Stretching zero-point energy of 2,3-butadienal

Consider the 8 bonds of 2,3-butadienal (SMILES C=C=CC=O), with the dihedral O–C–C–C near 180°, leaving out all other motion: 1 is C–C (1.483 Å, a = 1.95 Å⁻¹); 2 is C–C (1.319 Å, a = 1.89 Å⁻¹); 3 is C–C (1.306 Å, a = 1.87 Å⁻¹); 4 is C–O (1.208 Å, a = 2.22 Å⁻¹); 5 is C–H (1.120 Å, a = 2 Å⁻¹); 6 is C–H (1.097 Å, a = 1.93 Å⁻¹); 7 and 8 are C–H (1.096 Å, a = 1.92 Å⁻¹). With Δrᵢ a bond's extension and aᵢ its Morse parameter, let xᵢ = aᵢΔrᵢ ∈ ℝ, pᵢ = −i∂/∂xᵢ and yᵢ = 1 − exp(−xᵢ). Wilson's kinetic matrix and B3LYP/def2-SVP force constants, rounded and without couplings under 0.4%, give symmetric matrices g and f. In cm⁻¹, H = p·gp + y·fy, with

p·gp = 10.7p₁² + 10p₂² + 9.82p₃² + 12.1p₄² + 72.5p₅² + 67.5p₆² + 66.8(p₇² + p₈²) − 5.5p₁p₂ − 6.7p₁p₄ − 4.5p₁p₅ − 4.7p₁p₆ − 9.9p₂p₃ − 5.4p₂p₆ − 5.2(p₃p₇ + p₃p₈) − 6.6p₄p₅ − 4.8p₇p₈,
y·fy = 30900y₁² + 71400y₂² + 77900y₃² + 70000y₄² + 29300y₅² + 37100y₆² + 37700(y₇² + y₈²) + 6700y₁y₂ − 2400y₁y₃ + 12000y₁y₄ + 1600y₁y₅ + 690y₁y₆ + 4600y₂y₃ − 2000y₂y₄ + 1500y₂y₆ − 690(y₂y₇ + y₂y₈) + 1000y₃y₄ + 460y₃y₅ − 660y₃y₆ + 1800(y₃y₇ + y₃y₈) + 6400y₄y₅ + 350y₇y₈.

Bound its lowest eigenvalue E. All claims are about this model, not about experiment.

Bounds, including any figure marked "at least", are rounded outwards (lower ones down, upper ones up); within lower bounds, ε and d·η/2 are rounded up, and the bonds' energies down. The percentages below come from the printed numbers.

Uncoupled, each bond would be a Morse oscillator with energy √(gᵢᵢfᵢᵢ) − gᵢᵢ/4, in all 572.329 + 842.485 + 872.175 + 917.301 + 1439.356 + 1565.607 + 2·1570.234 = 9349.721. Since |2gᵢⱼpᵢpⱼ| ≤ ε(gᵢᵢpᵢ² + gⱼⱼpⱼ²) for ε = |gᵢⱼ|/√(gᵢᵢgⱼⱼ), and likewise for f, paying for the cross terms leaves the shares (0.27, 0.13, 0.296, 0.593, 0.807, 0.808, 0.862, 0.862) of the gᵢᵢ and (0.735, 0.853, 0.891, 0.777, 0.897, 0.967, 0.971, 0.971) of the fᵢᵢ. So E ≥ 255.42 + 281.05 + 448.44 + 622.91 + 1225.41 + 1385.17 + 2·1437.45 = 7093.3, and with one quantum in bond 1 the next level is at least 7599.83.

Completing a square with any vector field F(x) gives p·gp ≥ div F − F·g⁻¹F. Take F = N(y − η) for a matrix N with diagonal d, so that div F = Σdᵢ(1 − yᵢ), and put η = f⁻¹d/2. What remains is a quadratic form, and

E ≥ tr N − d·η/2 whenever f − Nᵀg⁻¹N ⪰ 0.

For N = diag(315.2, 393.1, 471.9, 752, 1366, 1431.8, 1480.8, 1480.8) that matrix has the pivots 19100, 47300, 40900, 15900, 2180, 3040, 2920, 0.0829, and E ≥ 7691.6 − 61.37. The choice N = √(gf) makes the matrix vanish. Its trace is half the sum of the harmonic frequencies 952.1, 1295.0, 1817.3, 2056.8, 2907.6, 3130.1, 3169.2, 3222.9, which before their rounding is at least 9275.55. It has d = (536.44, 798.60, 835.45, 901.61, 1452.98, 1580.31, 1585.08, 1585.08) and η = (0.00651, 0.00518, 0.00482, 0.00482, 0.0241, 0.0212, 0.0209, 0.0209), whose unrounded values give d·η/2 ≤ 75.27.

From above, take the product of exp(−bᵢ(1 − mᵢ)xᵢ + bᵢyᵢ), with b = (53.74, 84.5, 89.07, 76.06, 20.1, 23.44, 23.76, 23.76) and means ⟨y⟩ = m = (0.00709, 0.00547, 0.00507, 0.00491, 0.0241, 0.0212, 0.0209, 0.0209). Its energy is 4638.07 (kinetic) + 4638.05 (variances) + 76.37 (m·fm). Ritz's method multiplies it by polynomials in y. Each distance below is to the best opposite bound, 9200.28 or 9200.86, relative to the anharmonic correction 75.27.

method | bound | distance | time
N diagonal | ≥ 7630.23 | 2090% | 30 ms
N on bonds that meet (28 entries) | ≥ 9106.5 | 125% | 70 ms
N full (64 entries) | ≥ 9200.28 | 0.77% | 40 ms
degree 0 (1 function) | ≤ 9352.5 | 202% | 50 ms
degree 2 (45 functions) | ≤ 9213.8 | 18% | 60 ms
degree 4 (495 functions) | ≤ 9202.0 | 2.3% | 100 ms
degree 6 (3003 functions) | ≤ 9200.86 | 0.77% | 200 ms

Temple's inequality cannot start, since 7599.83 is 1600 below the trial energy. So 9200.28 ≤ E ≤ 9200.86 for 2,3-butadienal, and the uncoupled value is too high by at least 140.

Forcing some entries of N to zero, and maximizing its trace again, shows what the 5 kinds of pair with the largest |NᵢⱼNⱼᵢ| are worth; the loss is the fall in the lower bound. Couplings are relative to the geometric mean of the diagonal, and the correlation of the y's is the Ritz state's.

pairs | bonds | in g | in f | correlation | loss
(2,3) | C–C, C–C | −0.500 | 0.031 | −0.288 | 410
(1,2) | C–C, C–C | −0.266 | 0.071 | −0.184 | 120
(1,4) | C–C, C–O | −0.294 | 0.129 | −0.211 | 120
(2,6) | C–C, C–H | −0.104 | 0.015 | −0.059 | 67
(3,7) (3,8) | C–C, C–H | −0.102 | 0.017 | −0.059 | 110

For other masses, recalculate the full N, and the Ritz value at degree 6 with b and m adapted to the new g. A deuteron on bond 5 makes g₅₅ = 39.07 and 8815.47 ≤ E ≤ 8816.08. A deuteron on bond 6 makes g₆₆ = 36.37 and 8782.05 ≤ E ≤ 8782.67. A deuteron on bond 7 makes g₇₇ = 35.99 and 8782.81 ≤ E ≤ 8783.41. In this model deuterium therefore prefers bond 6 (C–H), by at least 0.14 cm⁻¹.

Gaps and ratios use the printed bounds unless stated. Intermediate decimals and uncertified values are each rounded from full precision. The final lower bound is that of the full N, kept to eight decimals.